Weighted clusters for the spin-1 bilinear-biquadratic model on the Union Jack lattice, J = (1, 0.6), b = 0.8

Spins 1 sit on the infinite Union Jack lattice (the dual of the tiling 4.8²). Its 2D cell has two sites (A, B), and A(1,0) is A shifted by (1,0) cells. Each cell's six bonds form two symmetry classes:
class 1, J₁ = 1: A–A(1,0), A–A(0,1) (making a connected net)
class 2, J₂ = 0.6: A–B, A–B(1,0), A–B(0,−1), A–B(1,−1) (making a connected net)
H = Σ J [Sᵢ·Sⱼ + b (Sᵢ·Sⱼ)²] counts each bond once, with b = 0.8 and ħ = 1. Bound the ground-state energy per site, e.

Bounds are rounded outwards (lower ones down, upper ones up). Gaps and percentages come from the printed numbers.

Let c₁, c₂ be the means of ⟨S·S⟩ over each class and q₁, q₂ those of ⟨(S·S)²⟩ over each class. Then e = c₁ + 1.2 c₂ + 0.8 q₁ + 0.96 q₂. One bond has S·S = −2, −1, 1 at total spin 0, 1, 2, with levels 1.2, −0.2, 1.8 in class 1; 0.72, −0.12, 1.08 in class 2. Term by term, e ≥ −0.2 − 2 × 0.12 = −0.4400.

Any state bounds e from above. These repeat a unit along the given cell vectors, perhaps with commuting or disjoint gates on top, so that interval arithmetic can evaluate them on the infinite lattice.
optimized unit | repeated by | e ≤
four unentangled spins | (1,1) (1,−1) | 1.5483
one 8-site cluster | (2,0) (0,2) | 1.3586
one 10-site and two 1-site clusters joined by three 3-site gates | (2,0) (1,−3) | 1.2880

For Anderson's cluster bound, spread one cell's total couplings, 2 for c₁, 2.4 for c₂, 1.6 for q₁ and 1.92 for q₂, over the matching terms in a cluster, to make an operator W. Averaged over its symmetry copies, ⟨W⟩ = 2e in the ground state, so e ≥ λ/2 for its lowest eigenvalue λ. The weights can be tuned, and other terms added with weights that cancel over equivalent places, since neither changes that average. These are six of 40 clusters tried with tuned weights, each the best trade-off of bound and simplicity in its size range, except V, picked as a weaker contrast:
I, B with three of its four neighbours: B, A(−1,1), A(−1,0), A(0,1)
II, B with its four neighbours: B, A, A(−1,0), A(0,1), A(−1,1)
III, A with six of its eight neighbours: A, A(−1,0), B, B(0,−1), A(0,1), A(0,−1), A(1,0)
IV, A with seven of its eight neighbours: A, A(−1,0), B, B(0,−1), A(0,1), A(0,−1), B(1,0), B(1,−1)
V, a class-1 square with four of its 17 neighbours: A, A(1,0), A(1,1), A(0,1), B(0,1), B(0,−1), B(2,1), B(2,−1)
VI, A with its eight neighbours: A, B, B(1,0), B(0,−1), B(1,−1), A(1,0), A(−1,0), A(0,1), A(0,−1)

The table has certified lower bounds on e, with the number of free weights in brackets. The gap is from a row's best bound to the best trial state's energy, relative to 1.0587, that state's depth below the infinite-temperature energy 176/75.
cluster | sites | bonds by class | equal weights | tuned weights | added pair terms | added four-site terms | gap | seconds
I | 4 | 2+3 | 0.4087 | 0.5660 (2) | none free | none free | 68% | <0.1
II | 5 | 4+4 | 0.5986 | none free | none free | none free | 65% | <0.1
III | 7 | 4+6 | 0.8175 | 0.8652 (8) | 0.8772 (14) | 0.8844 (33) | 38% | 1
IV | 8 | 3+10 | 0.8631 | 1.0118 (10) | 1.0123 (18) | 1.0139 (72) | 26% | 10
V | 8 | 4+4 | 0.3313 | none free | none free | none free | 90% | <0.1
VI | 9 | 4+12 | 0.9691 | 1.0839 (2) | none free | not run | 19% | 0.8
On VI, tuned weights close 36% of the gap from 0.9691 and added pair terms none. The 7 sites of III beat the 8 of V by 0.5531.

Number the sites of VI from 1 to 9. Each row's terms share its weight evenly.
for | terms | equal weight | mean in a ground state of that W | tuned weight
c₁ | 1–6, 1–7, 1–8, 1–9 | 2 | −0.635 | 2
c₂ | 1–2, 1–3, 1–4, 1–5 | 0.8 | −0.446 | 2.27
c₂ | 2–7, 2–8, 3–6, 3–8, 4–7, 4–9, 5–6, 5–9 | 1.6 | −0.546 | 0.13
q₁ | 1–6, 1–7, 1–8, 1–9 | 1.6 | 1.361 | 1.6
q₂ | 1–2, 1–3, 1–4, 1–5 | 0.64 | 1.247 | 2
q₂ | 2–7, 2–8, 3–6, 3–8, 4–7, 4–9, 5–6, 5–9 | 1.28 | 1.142 | −0.08
Equal weights let c₂ be −0.546 on 2–7 but −0.446 on the equivalent 1–2. Tuning gives these two terms the weights 0.016 and 0.57, and both means become −0.520 in a mixture of the tuned W's lowest states. For total Sᶻ = 1, 2, 3, 4, 5, W's lowest levels are 2.1671, 2.1671, 2.1671, 2.1688, 2.1780, and no other sector goes below the least of them. With these rounded weights, interval Cholesky factorization proves W ≥ 2.1671, so e ≥ 1.0835. The table's 1.0839 comes from a separate certificate, with the weights tuned to seven decimals.

The best lower bound is the table's entry for VI with tuned weights, whose certificate isn't printed. So 1.0839 ≤ e ≤ 1.2880, which is 0.2603 to 0.4644 below the unentangled state's 1.5483. Diagonalizing 12 sites with periods (2,−2) (1,2) gives an uncertified 1.3512, which the upper bound rules out for the infinite lattice.
uncertified mean | optimum of cluster VI | best trial state | difference × coefficient in e
c₁ | −0.5929 | −0.6022 | −0.0093
c₂ | −0.5205 | −0.4150 | 0.1266
q₁ | 1.3541 | 1.4753 | 0.0970
q₂ | 1.2690 | 1.2582 | −0.0104
The last column adds up to 0.2039, which differs from cluster VI's gap of 0.2041 owing to rounding.

Retuning cluster IV, without added terms, at other values of b gives these bounds, beside its uncertified means:
b | e ≥ | c₁ | c₂ | q₁ | q₂
0.2 | −0.8222 | −0.93 | −0.48 | 1.78 | 1.38
0.4 | −0.1690 | −0.78 | −0.54 | 1.52 | 1.34
0.6 | 0.4361 | −0.67 | −0.55 | 1.36 | 1.32
1 | 1.5637 | −0.55 | −0.39 | 1.18 | 1.17
1.2 | 2.0154 | −0.34 | −0.28 | 1.00 | 1.03
1.6 | 2.9072 | −0.33 | −0.26 | 1.00 | 1.02
Used as a trial state at another b, the original ground state has energy e + (q₁ + 1.2 q₂)(b − 0.8), which can't be below that row's bound. Since e ≤ 1.2880, b = 0.2 gives q₁ + 1.2 q₂ ≤ (−0.8222 − 1.2880)/(−0.6) ≤ 3.517.